Moment hierarchy for the mixed-spin (2, 3/2) Heisenberg model on the two-sublattice square-octagon lattice, J = (1, −0.4)

Spins 2 (A sites) and 3/2 (B sites) sit on the infinite square-octagon lattice (4.8²). Its 2D cell has eight sites (A1 to A4, B1 to B4), and B3(0,−1) is B3 shifted by (0,−1) cells. Each cell's twelve bonds form two symmetry classes:
class 1, J₁ = 1: A1–B3, A1–B4, A2–B1, A2–B2, A3–B1, A3–B2, A4–B3, A4–B4 (making squares)
class 2, J₂ = −0.4: A1–B1, A2–B3(0,−1), A3–B4(−1,0), A4–B2(1,1) (making dimers)
H = Σ J Sᵢ·Sⱼ counts each bond once, with ħ = 1. Bound the ground-state energy per site, e.

Bounds and proved ranges are rounded outwards (lower ends down, upper ends up). Gaps and percentages come from the printed numbers.

Let c₁, c₂ be the means of ⟨S·S⟩ over each class. Then e = c₁ − 0.2 c₂. Adding angular momenta shows −c₂ ≥ −3 on a bond and 2c₁ ≥ −15/2 on a two-arm star (B1, A2, A3). Multiplying by 0.2 and 0.5 and summing gives e ≥ −4.3500.

Any state bounds e from above. These repeat a unit along the given cell vectors, perhaps with commuting or disjoint gates on top, so that interval arithmetic can evaluate them on the infinite lattice.
optimized unit | repeated by | e ≤
eight unentangled spins | (1,0) (0,1) | −3.6 + 10⁻⁶
eight spins with 12 commuting gates exp(−iθSᶻSᶻ), one a bond, in local axes | (1,0) (0,1) | −3.9823
two 4-site clusters | (1,0) (0,1) | −4.0955
two 4-site clusters joined by four 2-site gates | (1,0) (0,1) | −4.0955

The matrix ⟨P†Q⟩ over any list of operators is positive semidefinite in every state. A ground state averaged over symmetries keeps its energy, so entries can be equated under translations and 8 point operations, and many vanish or coincide by spin symmetries and time reversal. Optimizing over the remaining entries, or moments, is a semidefinite program, whose dual certificate is verified in interval arithmetic. Lists are centred on A1 and B1, with 1 included, and reach is the sum of an operator's sites' distances from the centre, in bonds. For example, with A1, B3, B1 as sites 0 to 2, the matrix's real part, summed over components, includes
P \ Q | S₀ | S₁ | S₂ | iS₀×S₁ | iS₀×S₂
S₀ | 6 | c₁ | c₂ | −c₁ | −c₂
S₁ | c₁ | 15/4 | ⟨S₁·S₂⟩ | c₁ | 0
S₂ | c₂ | ⟨S₁·S₂⟩ | 15/4 | 0 | c₂
iS₀×S₁ | −c₁ | c₁ | 0 | 45/2 − c₁ − ⟨(S₀·S₁)²⟩ | 6⟨S₁·S₂⟩ − Re⟨(S₀·S₁)(S₀·S₂)⟩
iS₀×S₂ | −c₂ | 0 | c₂ | 6⟨S₁·S₂⟩ − Re⟨(S₀·S₁)(S₀·S₂)⟩ | 45/2 − c₂ − ⟨(S₀·S₂)²⟩

rung | operators added (how many at each centre) | moments | e ≥ | relative gap to −4.0955 | uncertified c₁, c₂ | seconds
1 | Sᵢ to reach 1 (4+4) | 6 | −5.6922 | 39% | −4.74, 4.74 | <0.1
2 | Sᵢ to reach 6 (57+57) | 130 | −5.6922 | 39% | −4.74, 4.74 | <0.1
3 | Sᵢ·Sⱼ on bonds to reach 5 (18+18) | 183 | −5.6922 | 39% | −4.74, 4.74 | <0.1
4 | Sᵢ×Sⱼ on bonds to reach 7 (33+33) | 368 | −4.1912 | 2.3% | −3.70, 2.48 | 0.3
5 | rank-2 SᵢSⱼ on bonds to reach 5 (18+18) | 368 | −4.1911 | 2.3% | −3.70, 2.48 | 0.2
6 | products of spins two steps apart to reach 2 (24+24) | 676 | −4.1561 | 1.5% | −3.67, 2.41 | 0.6
7 | three-spin products to reach 4 (40+40) | 1382 | −4.1491 | 1.3% | −3.67, 2.39 | 2
8 | Sᵢ to reach 8 (97+97); Sᵢ·Sⱼ on bonds to reach 9 (51+51); Sᵢ×Sⱼ on bonds to reach 15 (129+129); rank-2 SᵢSⱼ on bonds to reach 9 (51+51); products of spins two steps apart to reach 8 (204+204); three-spin products to reach 8 (112+112) | 6890 | −4.1411 | 1.1% | −3.67, 2.37 | 78
Rank 2 is the symmetric traceless part of the tensor product, and pairs two steps apart get all three products. Three-spin products live on connected triples, as Sᵢ(Sⱼ·Sₖ) and Sᵢ·(Sⱼ×Sₖ). The levels of a bond require c₁ ≥ −4.5, but rungs 1, 2 and 3 have −4.74, −4.74 and −4.74. Rung 4 has −3.70.

Starting from rung 7's −4.1491, each group of operators is either dropped or extended by one shell, and the extensions' gains were used to choose rung 8:
operators | e ≥ if dropped | next reach (how many) | moments | e ≥ if extended
Sᵢ | −4.1774 | 7 (76+76) | 1612 | −4.1477
Sᵢ·Sⱼ on bonds | −4.1535 | 7 (33+33) | 1476 | −4.1490
Sᵢ×Sⱼ on bonds | −4.1945 | 9 (51+51) | 1590 | −4.1477
rank-2 SᵢSⱼ on bonds | −4.1491 | 7 (33+33) | 1476 | −4.1491
products of spins two steps apart | −4.1593 | 4 (60+60) | 1707 | −4.1477
three-spin products | −4.1561 | 5 (52+52) | 1622 | −4.1487
Dropping Sᵢ×Sⱼ on bonds costs most, 0.0454 or 85% of that rung's gap.

Rung 8 raises the −4.3500 worked out above to −4.1411, with a separate certificate that isn't printed. So −4.1411 ≤ e ≤ −4.0955, which is 0.4955 to 0.5411 below the unentangled state's −3.6. Quantum Monte Carlo on 800 sites at temperature 1/20 gives an uncertified −4.1262 ± 0.0009, 33% of the way from the lower bound to the upper. Minimizing and maximizing a mean under rung 7 and e ≤ −4.0955 bounds it too.
symmetry-averaged mean | rung 8, uncertified | best trial state | proved range
c₁ | −3.668 | −3.645 | −3.742 to −3.538
c₂ | 2.367 | 2.251 | 1.771 to 2.785
S·S on A1–A4 (2 steps) | 3.985 | not run | ≥ 3.652
S·S on A1–A2 (2 steps) | −3.355 | not run | −3.901 to −2.657
S·S on A1–B2 (3 steps) | 2.290 | not run | 1.534 to 2.774
S·S on A1–B2(1,0) (3 steps) | 2.286 | not run | 1.577 to 2.806
S·S on A1–A4(−1,0) (4 steps) | 3.060 | not run | not run

At other values of J₂, rung 7 and a state with commuting gates, its repeating unit and angles chosen afresh for each row, give these bounds, beside the rung's uncertified means:
J₂ | e ≥ | e ≤ | relative gap | c₁ | c₂ | S·S on A1–A4
−1 | −4.9323 | −4.8047 | 2.7% | −3.56 | 2.75 | 3.97
−0.8 | −4.6608 | −4.5270 | 3.0% | −3.59 | 2.68 | 3.98
−0.6 | −4.3980 | −4.2526 | 3.4% | −3.63 | 2.57 | 3.98
−0.2 | −3.9254 | −3.7169 | 5.6% | −3.72 | 2.04 | 3.99
0 | −3.7501 | −3.4577 | 8.5% | −3.75 | −0.01 | 4.00
0.4 | −4.1712 | −4.0087 | 4.1% | −3.63 | −2.70 | 3.97